A sum of squares for two coupled anharmonic coordinates

(a) A particle in two dimensions has H = −∇² + V with V = x⁴/4 + x²y²/4 + 9y⁴ + x² − 4xy − y²/2 (ħ²/2m = 1). E₀ is its lowest energy. Enclose E₀ between a sum of squares and a Gaussian.
(b) As in (a), with V = x⁴/4 + x²y² + 9y⁴ + x² − 4xy − y²/2.
(c) As in (a), with V = x⁴/4 + 4x²y² + 9y⁴ + x² − 4xy − y²/2.

Bounds are rounded outwards (lower ones down, upper ones up). Gaps and percentages come from the rounded numbers as printed.

(a) For any real vector field W, H = ΣAᵢ†Aᵢ + U with Aᵢ = ∂ᵢ + Wᵢ and U = V + div W − |W|². So E₀ ≥ min U.

W = (x, y) has div W = 2 and |W|² = x² + y², so
  U = x⁴/4 + x²y²/4 + 9y⁴ − 4xy − 3y²/2 + 2
    = (1/4)(x² − 5y²/2 − 1)² + (119/16)(y² − 2/7)² + (3/2)(xy − 5/6)² + (1/2)(x − 3y/2)² + 3y²/8 + 17/168
and E₀ ≥ 17/168 > 0.10.

W = (x/2, 3y/2) has div W = 2 and |W|² = x²/4 + 9y²/4, so
  U = x⁴/4 + x²y²/4 + 9y⁴ + 3x²/4 − 4xy − 11y²/4 + 2
    = (1/4)(x² − 3y²/2 − 1/2)² + (135/16)(y² − 1/3)² + (xy − 1/2)² + (x − 3y/2)² + y²/4 + 3/4
and E₀ ≥ 3/4 = 0.75.

W = (x − 2y/3, 2y − 2x/3) has div W = 3 and |W|² = 13x²/9 − 4xy + 40y²/9, so
  U = x⁴/4 + x²y²/4 + 9y⁴ − 4x²/9 − 89y²/18 + 3
    = (1/4)(x² + y²/2 − 8/9)² + (143/16)(y² − 28/99)² + y²/3 + 620/297
and E₀ ≥ 620/297 > 2.08.

Upper bound. Let ψ² be Gaussian with covariance C = [[α, κ], [κ, β]] and mean 0, so that its kinetic energy is tr C⁻¹/4. Here ⟨V⟩ = 3α²/4 + αβ/4 + κ²/2 + 27β² + α − 4κ − β/2. With α = 2/5, β = 1/5 and κ = 2/25, E₀ ≤ (125/184 + 125/92) + (3/25 + 29/1250 + 27/25 + 2/5 − 8/25 − 1/10) < 3.25.

So 2.08 ≤ E₀ ≤ 3.25, a gap of 33% of the zero-point energy (3.55). Numerically (uncertified) E₀ ≈ 3.132. On the same scale the lower bounds 0.10, 0.75 and 2.08 miss it by 85%, 67% and 30%, and the upper by 3.3%.

(b) W = (x, y) has div W = 2 and |W|² = x² + y², so
  U = x⁴/4 + x²y² + 9y⁴ − 4xy − 3y²/2 + 2
    = (1/4)(x² − 2y² − 1)² + 8(y² − 9/32)² + 2(xy − 1/2)² + (1/2)(x − 2y)² + 79/128
and E₀ ≥ 79/128 > 0.61.

W = (x/2, 3y/2) has div W = 2 and |W|² = x²/4 + 9y²/4, so
  U = x⁴/4 + x²y² + 9y⁴ + 3x²/4 − 4xy − 11y²/4 + 2
    = (1/4)(x² − 1/2)² + 9(y² − 7/24)² + (xy − 1/2)² + (x − 3y/2)² + y²/4 + 59/64
and E₀ ≥ 59/64 > 0.92.

W = (x − 2y/3, 2y − 2x/3) has div W = 3 and |W|² = 13x²/9 − 4xy + 40y²/9, so
  U = x⁴/4 + x²y² + 9y⁴ − 4x²/9 − 89y²/18 + 3
    = (1/4)(x² + 2y² − 8/9)² + 8(y² − 73/288)² + 7909/3456
and E₀ ≥ 7909/3456 > 2.28.

Upper bound. Here ⟨V⟩ = 3α²/4 + αβ + 2κ² + 27β² + α − 4κ − β/2. With α = 1/3, β = 1/6 and κ = 1/30, E₀ ≤ (75/98 + 75/49) + (1/12 + 13/225 + 3/4 + 1/3 − 2/15 − 1/12) < 3.31.

So 2.28 ≤ E₀ ≤ 3.31, a gap of 29% of the zero-point energy (3.56). Numerically (uncertified) E₀ ≈ 3.197. On the same scale the lower bounds 0.61, 0.92 and 2.28 miss it by 73%, 64% and 26%, and the upper by 3.2%.

(c) W = (x, y) has div W = 2 and |W|² = x² + y², so
  U = x⁴/4 + 4x²y² + 9y⁴ − 4xy − 3y²/2 + 2
    = (1/4)(x² − 1)² + 9(y² − 7/36)² + 4(xy − 1/4)² + (1/2)(x − 2y)² + 167/144
and E₀ ≥ 167/144 > 1.15.

W = (x, 2y) has div W = 3 and |W|² = x² + 4y², so
  U = x⁴/4 + 4x²y² + 9y⁴ − 4xy − 9y²/2 + 3
    = (1/4)(x² + y² − 1)² + (35/4)(y² − 9/35)² + (7/2)(xy − 3/7)² + (1/2)(x − y)² + 107/70
and E₀ ≥ 107/70 > 1.52.

W = (5x/4 − y/2, 9y/4 − x/2) has div W = 7/2 and |W|² = 29x²/16 − 7xy/2 + 85y²/16, so
  U = x⁴/4 + 4x²y² + 9y⁴ − 13x²/16 − xy/2 − 93y²/16 + 7/2
    = (1/4)(x² + 11y²/2 − 13/8)² + (23/16)(y² − 43/92)² + (5/4)(xy − 1/5)² + 9111/3680
and E₀ ≥ 9111/3680 > 2.47.

Upper bound. Here ⟨V⟩ = 3α²/4 + 4αβ + 8κ² + 27β² + α − 4κ − β/2. With α = 1/3, β = 1/6 and κ = 1/30, E₀ ≤ (75/98 + 75/49) + (1/12 + 52/225 + 3/4 + 1/3 − 2/15 − 1/12) < 3.48.

So 2.47 ≤ E₀ ≤ 3.48, a gap of 28% of the zero-point energy (3.65). Numerically (uncertified) E₀ ≈ 3.410. On the same scale the lower bounds 1.15, 1.52 and 2.47 miss it by 62%, 52% and 26%, and the upper by 1.9%.